Using the spin of an open shell in a 2-RDM bound: 7 electrons in 6 orbitals of Mn(CN)(CO)₄⁺

Mn(CN)(CO)₄⁺, trigonal bipyramidal at the metal. We keep 7 electrons in 6 localized ROHF/6-31G orbitals of the doublet, and freeze the other 86. Filled in the mean field: 1 = sp(C8), 2 = d(Mn), 3 = d′(Mn). Half filled: 4 = d′′(Mn). Empty: 5 = d′′′(Mn), 6 = sd(Mn).

H = Σ h_pq E_pq + ½ Σ (pq|rs)(E_pq E_rs − δ_qr E_ps), where E_pq = a_p†a_q + b_p†b_q, and a and b annihilate up and down electrons. Our bounds are for this finite model, defined by these rounded integrals, with h_pq = h_qp, (pq|rs) = (qp|rs) = (rs|pq) and all others zero. Repulsion integrals under 4 were replaced by their mean field. All energies are in millihartree.
h11 = −3344, h22 = −4282, h33 = −4282, h44 = −4300, h55 = −4370, h66 = −3498, h12 = −31, h13 = 32, h14 = −120, h15 = 239, h16 = −146, h23 = 14, h24 = −19, h25 = −14, h26 = −1, h34 = −18, h35 = −4, h36 = −7, h45 = −4, h46 = −11, h56 = 25
(11|11) = 660, (11|22) = 346, (11|33) = 351, (11|44) = 350, (11|55) = 361, (11|66) = 338, (22|22) = 764, (22|33) = 700, (22|44) = 718, (22|55) = 753, (22|66) = 599, (33|33) = 761, (33|44) = 724, (33|55) = 737, (33|66) = 602, (44|44) = 790, (44|55) = 758, (44|66) = 602, (55|55) = 837, (55|66) = 614, (66|66) = 542
(12|12) = 6, (13|13) = 7, (14|14) = 7, (15|15) = 16, (16|16) = 27, (23|23) = 32, (24|24) = 29, (25|25) = 22, (26|26) = 18, (34|34) = 24, (35|35) = 30, (36|36) = 15, (45|45) = 27, (46|46) = 22, (56|56) = 27
(11|12) = 13, (11|13) = −13, (11|14) = −8, (11|15) = 30, (11|16) = −69, (11|23) = −7, (11|24) = 10, (11|25) = 7, (11|34) = 9, (11|36) = 4, (11|46) = 6, (11|56) = −21, (22|12) = −5, (22|14) = 23, (22|15) = −56, (22|16) = 44, (22|35) = −6, (22|46) = −10, (33|14) = 28, (33|15) = −52, (33|16) = 44, (33|26) = 4, (33|46) = 12, (44|14) = 26, (44|15) = −55, (44|16) = 45, (44|26) = −8, (44|35) = 16, (55|14) = 27, (55|15) = −63, (55|16) = 45, (55|24) = 13, (55|26) = 4, (66|14) = 18, (66|15) = −37, (66|16) = 30, (66|24) = −8, (66|35) = −4
(12|26) = 4, (13|35) = −4, (14|15) = −4, (14|16) = 6, (14|46) = 5, (15|16) = −17, (23|25) = 4, (23|45) = −7, (23|56) = 11, (24|26) = 4, (25|34) = 6, (25|36) = −4, (25|45) = −7, (26|35) = −5, (26|46) = 5, (34|36) = −5, (34|45) = −7, (34|56) = −6, (36|45) = 5

How cheaply can we narrow the window on the energy E of the lowest doublet, and how much comes from its spin alone? The variational 2-RDM (two-electron reduced density matrix) lower bound, or bootstrap, is a semidefinite program. Its unknowns are the one- and two-body moments (expectation values), and it minimizes ⟨H⟩ under conditions that the true state meets. The moments that it finds, the minimizer, need not be those of any state. They can be taken real, and averaged over spin rotations. For an open shell, averaging over rotations makes the program smaller but the bound weaker. We start with the sum rules ⟨N⟩ = 7, ⟨E_pq N⟩ = 7⟨E_pq⟩ and ⟨S²⟩ = ¾, and with ⟨O†O⟩ ≥ 0 for every O that removes two electrons (the P condition), adds two (Q) or moves one (G). Our plan from the start is to take the state with Sz = S in place of the average over rotations. In the first step we compare that with some cheap conditions, and then we set a target for the gap. At each later step we try further conditions, going on to larger ones, up to a limit, if none gains much. We shortlist them by their results, and from that list keep the cheapest that meets the target, or else the cheapest that gains at least three quarters as much as the best.

For orbital 1, say, α1 = a1†a1, β1 = b1†b1, α1′ = 1 − α1, n1 = E11, m1 = 2 − n1, q1 = n1 − 1, S1 is its spin, and z1 and s1 project on zero and single occupation. A configuration lists the number of electrons in each orbital. The upper bound comes from a truncated configuration-interaction (CI) trial state, here CISD (up to two electrons moved from 222100), at −16918.061. Its main configurations, with their weights rounded down, are 222100 95.5%, 220120 1.3%, 221110 1.2%, 202120 0.83%, 212200 0.44%, 211210 0.30%. We build several such states with the help of full CI, which is affordable here, and pick one with a small error. Full CI also guides the search, by showing how much is left to gain. Numbers are computed in floating point unless they are called proved. Proved bounds are rounded outwards. Unproved energies and gains can be off by 1 in their last digit, as we round them so that they add up. Working uses the printed numbers, an expectation value given without working uses the unrounded moments, and a 0 may be a small number rounded.

Step 1. P, Q and G give −16920.428, which leaves a gap of 2.367. We show a few of the moments, rounded, in units of 10⁻⁴. We mostly pick ones that differ a lot from the trial state's, or that a test below depends on.
moment | meaning | trial state | minimizer
m2m3 | holes in d(Mn) times holes in d′(Mn) | 31 | 361
q4n5 | excess electrons in d′′(Mn) times electrons in d′′′(Mn) | 15 | 152
S2·S3 | spin correlation of d(Mn) and d′(Mn) | 7 | 30
S2·S4 | spin correlation of d(Mn) and d′′(Mn) | 0 | 38
S4·S5 | spin correlation of d′′(Mn) and d′′′(Mn) | −53 | 32
E53² | a pair from d′(Mn) to d′′′(Mn) | −2300 | −2871
E54² | a pair from d′′(Mn) to d′′′(Mn) | −35 | −184
Against the trial state, the minimizer changes the terms of H that move no electrons by +3.67. Among the others, it saves most on moving a pair from d′(Mn) to d′′′(Mn) (−1.71), then a pair from d(Mn) to sd(Mn) (−0.80).

In this step we search separately for inequalities that involve the total spin, and reserve up to two numbered tests for them, even if other kinds of test promise more. To find the other numbered tests, we scan thousands of simple inequalities and equations at the minimizer, and pick a few that it breaks, favouring short ones with a large estimated gain.

(1) Let T = S2 + S5, the spin of d(Mn) and d′′′(Mn), and R = S − T. They must couple to spin ½, so T·S = ½(S² + T² − R²) is 0 if T² = 0, and otherwise has these ranges: T² = ¾, −¼ to ¾; T² = 2, −½ to 1. So T² − T·S ≥ 0.
⟨T·R⟩ = ⟨S1·S2 + S2·S3 + S2·S4 + S2·S6 + S1·S5 + S3·S5 + S4·S5 + S5·S6⟩ = −5 + 30 + 38 + (−6) + (−2) + 2 + 32 + 0 = 89
With T·S = T² + T·R, ⟨T² − T·S⟩ = ⟨−T·R⟩ = −89, which is impossible. The trial state gives 36. Mixing in 89/125 ≈ 71% of the trial state would repair it, so alone it can close at most that much of the gap.

(2) While d(Mn) holds one electron, the other orbitals have spin 0 or 1, to make ½ in all. Then S2·S = ½(S² + S2² − (S − S2)²) is ¾ or −¼. So S2·S ≤ ¾ s2.
⟨S2·S⟩ = ⟨¾ s2 + S1·S2 + S2·S3 + S2·S4 + S2·S5 + S2·S6⟩ = ¾(155) + (−5) + 30 + 38 + 2 + (−6) ≈ 175
⟨¾ s2 − S2·S⟩ = ¾(155) − 175 ≈ −59, which is impossible. The trial state gives 5.5.

(3) An orbital that is empty or doubly occupied acts as a spin ½ (Anderson's pseudospin), which adding a pair flips. W = ¼[(n4 − 1)(n5 − 1) − (E45² + E54²)] is a product of the pseudospins of d′′(Mn) and d′′′(Mn). It is ¼ or −¾ if neither is singly occupied, and otherwise 0. So W ≤ ¼(1 − s4).
⟨¼(1 − s4) − W⟩ = ⟨¼ + ¼ q4 − ¼ s4 − ¼ q4n5 + ½ E54²⟩ = 2500 + ¼(67) − ¼(9862) − ¼(152) + ½(−184) ≈ −79, which is impossible. The trial state gives 17.3. So alone it can close at most 79/96.3 ≈ 82% of the gap.

Erdahl's T1 condition is ⟨O†O + OO†⟩ ≥ 0 for any sum O of products of three annihilators. The three-body terms cancel. T2 is like T1, but for products of a creator followed by two annihilators. Braces limit O to some orbitals. Three sets in braces give the orbitals for each of O's three factors. Doublet or quartet limits O to that spin.
A condition's cost is its number of Lagrange multipliers: one for an equation or inequality, and r(r + 1)/2 for each spin block with r rows, which makes 2034 for P, Q and G. Its least eigenvalue is that of its matrix at the current minimizer, in the moments' units, with a row for each distinct product of operators. Its gain is the rise in the bound when we add it and solve again.
Instead of averaging over rotations, we can take the member |ψ⟩ of the multiplet with Sz = S. Its up and down moments are then separate unknowns, the sum rules say that N↑ − 4, N↓ − 3 and S₊ = Σ a_p†b_p annihilate it, and each block has one change in Sz instead of one spin.
To search for good orbitals for a type of condition, we estimate the gains of many choices, solve with up to three of the most promising, and list the best. Other candidates may just take the orbitals of a numbered test. In all we solve with 14 conditions, and list 10.
condition | cost | least eigenvalue | gain
(3) alone | 1 | – | 0.099
(1) alone | 1 | – | 0.055
(2) for every choice of orbitals | 6 | – | 0.052
(1) for every choice of orbitals | 15 | – | 0.062
(3) for every choice of orbitals | 30 | – | 0.099
T2 on {3,4} | 39 | −56 | 0.056
T1 on {3,4}{4,5}{2,3,5,6} | 281 | −92 | 0.392
quartet T2 on {2,3,4,5} | 300 | −93 | 0.391
quartet T2 on {2,3,4,5}†{2,4,5,6}{3,4,5,6} | 820 | −95 | 0.494
P, Q and G for Sz = S | 5772 | – | 1.495
Taking Sz = S gains most in this table, but we put a low cap on the others' cost. Adding all of T1 instead would gain 1.106 at a cost of 2695. As planned, we take Sz = S from now on, and the gap falls to 0.872. We set a target of 0.3.

Step 2.
moment | meaning | trial state | minimizer
m2m3 | holes in d(Mn) times holes in d′(Mn) | 31 | 156
m3n6 | holes in d′(Mn) times electrons in sd(Mn) | 14 | 70
α4 − β4 | spin density of d′′(Mn) | 9747 | 9663
α5 − β5 | spin density of d′′′(Mn) | 87 | 135
E53² | a pair from d′(Mn) to d′′′(Mn) | −2300 | −2536

The negative eigenvalues of the whole T1 matrix, over spin orbitals, add up to −517 in those units, with most weight on products of the orbitals 255 (13%), 235 (8%), 245 (7%) and 355 (6%). Those of T2 add up to −2361, led by 3†25 (7%), 5†34 (6%), 5†36 (4%) and 3†35 (4%).

(4) In a doublet, the spins of d′′(Mn) and d′′′(Mn) are correlated equally along every axis, since S4·S5 − 3 S4z S5z has spin 2, which can't couple ½ to ½.
⟨S4·S5 − 3 S4z S5z⟩ = ⟨−½ α4α5 + ½ β4α5 + ½ α4β5 − a4†b5†b4a5 − ½ β4β5⟩ = −½(292) + ½(142) + ½(264) − 43 − ½(75) = −23.5, which is impossible.

(5) X = α1′ + β3′ − β6 takes integer values, so X(X − 1) ≥ 0.
⟨½X(X − 1)⟩ = ⟨β6 + α1′β3′ − α1′β6 − β3′β6⟩ = 19 + 1 − 5 − 18 = −3, which is impossible. The trial state gives 4.9. So alone it can close at most 3/7.9 ≈ 38% of the gap.

T2′ extends T2 by letting each of its two squares add its own single annihilators, on any of the same orbitals, to O. We can ask that a few orbitals have a positive reduced density matrix, with only the electron numbers and spins that the other orbitals can complete. Its higher moments are new unknowns, shared with any other condition on those orbitals. Spin-resolved P, Q and G count only the part of O|ψ⟩ whose spin equals its Sz = M ≥ 0. With O′ = [S₊, O] and O″ = [S₊, O′], its squared norm is ⟨O†O⟩ − ⟨O′†O′⟩/(2M + 2) + ⟨O″†O″⟩/(2(2M + 2)(2M + 3)). The quadrupole sum rules say that all two-body operators of spin 2 have zero expectation in a doublet. A triangle inequality says that the probabilities of an occupation pattern on three spin orbitals and of its opposite have a nonnegative sum.
We solve with 15 conditions, and list 11.
condition | cost | least eigenvalue | gain
(5) alone | 1 | – | 0.005
quadrupole sum rules | 120 | – | 0.121
T2′ on {3}†{4}{3,5} | 162 | −12 | 0.011
T2′ on {1,4} | 216 | −1.5 | 0.001
T1 on {2,3,4,5} | 620 | −52 | 0.193
density matrices of {2,3,5}, {2,4,5} and {3,4,5} | 654 | – | 0.177
T2 on {3,5}†{2,4}{3,5} | 672 | −50 | 0.134
spin-resolved P | 786 | −9.9 | 0.015
spin-resolved Q | 786 | −4.0 | 0.022
all triangle inequalities | 880 | −3.0 | 0.010
spin-resolved G | 3294 | −40 | 0.129
We keep T1 on {2,3,4,5}, and the gap falls to 0.679.

Step 3. The unit is now 10⁻⁵.
moment | meaning | trial state | minimizer
s4 | d′′(Mn) singly occupied | 99142 | 98765
n5n6 | electrons in d′′′(Mn) times electrons in sd(Mn) | 36 | 509
α2 − β2 | spin density of d(Mn) | 762 | 956
α4 − β4 | spin density of d′′(Mn) | 97470 | 97140
E53² | a pair from d′(Mn) to d′′′(Mn) | −23000 | −24378

The negative eigenvalues of T1 add up to −2505, led by 236 (7%), 256 (7%), 345 (6%) and 346 (6%). Those of T2 add up to −11108, led by 5†36 (5%), 5†26 (4%), 6†45 (3%) and 6†46 (3%).

(6) In a doublet, the spins of sp(C8) and d′(Mn) are correlated equally along every axis, since S1·S3 − 3 S1z S3z has spin 2, which can't couple ½ to ½.
⟨S1·S3 − 3 S1z S3z⟩ = ⟨−½ α1′α3′ + ½ β1′α3′ + ½ α1′β3′ − a1†b3†b1a3 − ½ β1′β3′⟩ = −½(10) + ½(17) + ½(14) − 2 − ½(42) = −12.5, which is impossible.

We solve with 26 conditions, and list 12. From a long list like this one we also drop some at random, but never the best of all.
condition | cost | least eigenvalue | gain
T1 on {1,3,6} | 92 | −13 | 0.000
quadrupole sum rules | 120 | – | 0.057
T1 on {3,5}{4,6}{2,4,6} | 548 | −114 | 0.063
density matrices of {2,3,5}, {2,4,5} and {3,4,5} | 654 | – | 0.026
spin-resolved P | 786 | −30 | 0.012
spin-resolved Q | 786 | −28 | 0.020
density matrices of {1,2,3}, {1,3,4}, {1,4,5} and {1,5,6} | 872 | – | 0.040
all triangle inequalities | 880 | −15 | 0.001
T2′ on {4,6}†{3,4}{3,4,5,6} | 1916 | −36 | 0.007
T1 on {2,3,4,5,6} | 2660 | −193 | 0.214
spin-resolved G | 3294 | −109 | 0.062
T2 on {3,4,5,6}†{5,6}{3,4,5} | 4580 | −87 | 0.042
The last addition has cut the gain of the density matrices of {2,3,5}, {2,4,5} and {3,4,5} from 0.177 to 0.026. We keep T1 on {2,3,4,5,6}, and the gap falls to 0.465.

Step 4.
moment | meaning | trial state | minimizer
s4 | d′′(Mn) singly occupied | 99142 | 98856
z1 | sp(C8) empty | 42 | 56
α2 − β2 | spin density of d(Mn) | 762 | 928
α4 − β4 | spin density of d′′(Mn) | 97470 | 97157
E53² | a pair from d′(Mn) to d′′′(Mn) | −23000 | −23944
Against the trial state, the minimizer changes the terms of H that move no electrons by +0.92. Among the others, it saves most on moving a pair from d′(Mn) to d′′′(Mn) (−0.28), then a pair from d(Mn) to sd(Mn) (−0.19), then an electron from d(Mn) to d′′(Mn) (−0.12).

The negative eigenvalues of T1 add up to −446, led by 146 (9%), 236 (8%), 166 (8%) and 126 (7%). Those of T2 add up to −4163, led by 2†16 (5%), 6†46 (4%), 5†36 (4%) and 5†16 (4%).

(7) This tests the amplitude for moving an electron from sp(C8) to d′(Mn) with the T2 operators u = a1†b1b4, v = a1†b2b5 and w = a1†b3b4, writing (u,v) for ⟨u†v + vu†⟩.
(u,u) = ⟨α1′β1β4 + α1β1′β4′⟩ = ⟨β1′ − α1′β1′ + α1′β4 − β1′β4⟩ = 74 − 56 + 13 − 40 = −9, which is already impossible
(v,v) = ⟨α1′β2β5 + α1β2′β5′⟩ = ⟨β2′ − α1′β2′ + α1′β5 − β2′β5⟩ = 1875 − 24 + 34 − 1200 = 685
(w,w) = ⟨α1′β3β4 + α1β3′β4′⟩ = ⟨β3′ − α1′β3′ + α1′β4 − β3′β4⟩ = 2800 − 16 + 13 − 1149 = 1648
(u,v) = ⟨b2†b5†b4b1⟩ = −28
(u,w) = ⟨−b3†b1 + b3†b1α1′ + b3†b1β4⟩ = −(−98) + (−5) + (−18) = 75
(v,w) = ⟨b2†b5†b4b3⟩ = 577
For O = 11u + v − w, (O,O) = 121(−9) + 685 + 1648 + 22(−28) − 22(75) − 2(577) = −2176, which is impossible. The trial state gives 453. So alone it can close at most 2176/2629 ≈ 83% of the gap.

(8) In a doublet, the spins of sp(C8) and d′′(Mn) are correlated equally along every axis, since 3 S1z S4z − S1·S4 has spin 2, which can't couple ½ to ½.
⟨3 S1z S4z − S1·S4⟩ = ⟨−½ α1′α4 + ½ β1′α4 + ½ α1′β4 + a1†b4†b1a4 − ½ β1′β4⟩ = −½(63) + ½(41) + ½(13) + 10 − ½(40) = −14.5, which is impossible.

We solve with 17 conditions, and list 12.
condition | cost | least eigenvalue | gain
(7) alone | 1 | – | 0.002
quadrupole sum rules | 120 | – | 0.028
T2′ on {1,4} | 216 | −9.0 | 0.001
T2 on {1}†{4,5}{1,2,3} | 384 | −20 | 0.003
T1 on {3,5}{4,6}{2,4,6} | 548 | 0.23 | 0.000
spin-resolved P | 786 | −22 | 0.003
spin-resolved Q | 786 | −26 | 0.019
density matrices of {1,3,4}, {1,4,5}, {1,4,6} and {1,5,6} | 872 | – | 0.051
spin-resolved G | 3294 | −78 | 0.050
all of T1 | 8610 | −45 | 0.075
T2 on {1,5,6}†{2,3,5,6}{1,2,3,5,6} | 11436 | −34 | 0.037
T2 on {1,3,4,5,6}†{1,3,4,6}{1,3,5,6} | 29940 | −49 | 0.090
We keep all of T1, and the gap falls to 0.390.

Step 5.
moment | meaning | trial state | minimizer
n5 | electrons in d′′′(Mn) | 6198 | 6602
s4 | d′′(Mn) singly occupied | 99142 | 98863
α2 − β2 | spin density of d(Mn) | 762 | 912
α4 − β4 | spin density of d′′(Mn) | 97470 | 97175
E53² | a pair from d′(Mn) to d′′′(Mn) | −23000 | −23918

The negative eigenvalues of T2 add up to −2118, led by 6†46 (6%), 6†36 (6%), 6†56 (5%) and 5†36 (5%).

(9) In a doublet, the spins of d(Mn) and d′′′(Mn) are correlated equally along every axis, since 3 S2z S5z − S2·S5 has spin 2, which can't couple ½ to ½.
⟨3 S2z S5z − S2·S5⟩ = ⟨−½ α2′α5 + ½ β2′α5 + ½ α2′β5 + a2†b5†b2a5 − ½ β2′β5⟩ = −½(921) + ½(1095) + ½(843) + 74 − ½(1195) = −15, which is impossible.

condition | cost | least eigenvalue | gain
quadrupole sum rules | 120 | – | 0.021
spin-resolved Q | 786 | −9.2 | 0.013
spin-resolved P | 786 | −13 | 0.002
spin-resolved G | 3294 | −29 | 0.036
T2′ on {1,4,5,6}†{1,4,5}{1,4,5,6} | 9156 | −17 | 0.016
T2′ on {3,4,5,6} | 9912 | −31 | 0.024
T2′ on {1,3,4,5,6} | 36960 | −44 | 0.096
T2 on {1,2,3,5,6}†{1,2,3,4,6}{1,2,3,4,5,6} | 68450 | −49 | 0.123
We keep T2′ on {1,3,4,5,6}, and the gap falls to 0.294.

That meets the target. All three spin-resolved conditions and the quadrupole sum rules, in place of our additions, would leave 0.613. Leaving out each addition in turn would lose 0.000, 0.000, 0.032 and 0.096. So T1 on {2,3,4,5,6}, the costliest that the target can spare, could now be dropped, which would save 2660 and leave a gap of 0.294. For comparison, P, Q and G for Sz = S would leave 0.390 with all of T1 at a cost of 8610, or 0.161 with all of T2′ at a cost of 109632.

For the conditions that we kept, the Lagrange multipliers write H as a constant plus terms with nonnegative expectation values (a sum-of-squares certificate, too long to print). Rounding them and the trial state, checking in exact arithmetic and rounding the result outwards proves −16918.356 ≤ E ≤ −16918.060.
Evaluating the certificate in the trial state shows where the remaining gap is, rounded so as to add up: 0.042 in P, 0.032 in Q, 0.046 in G, 0.102 in all of T1 and 0.072 in T2′ on {1,3,4,5,6}. The other conditions have under 0.001 each. Full CI gives −16918.200, so 0.139 of the gap is the trial state's own error.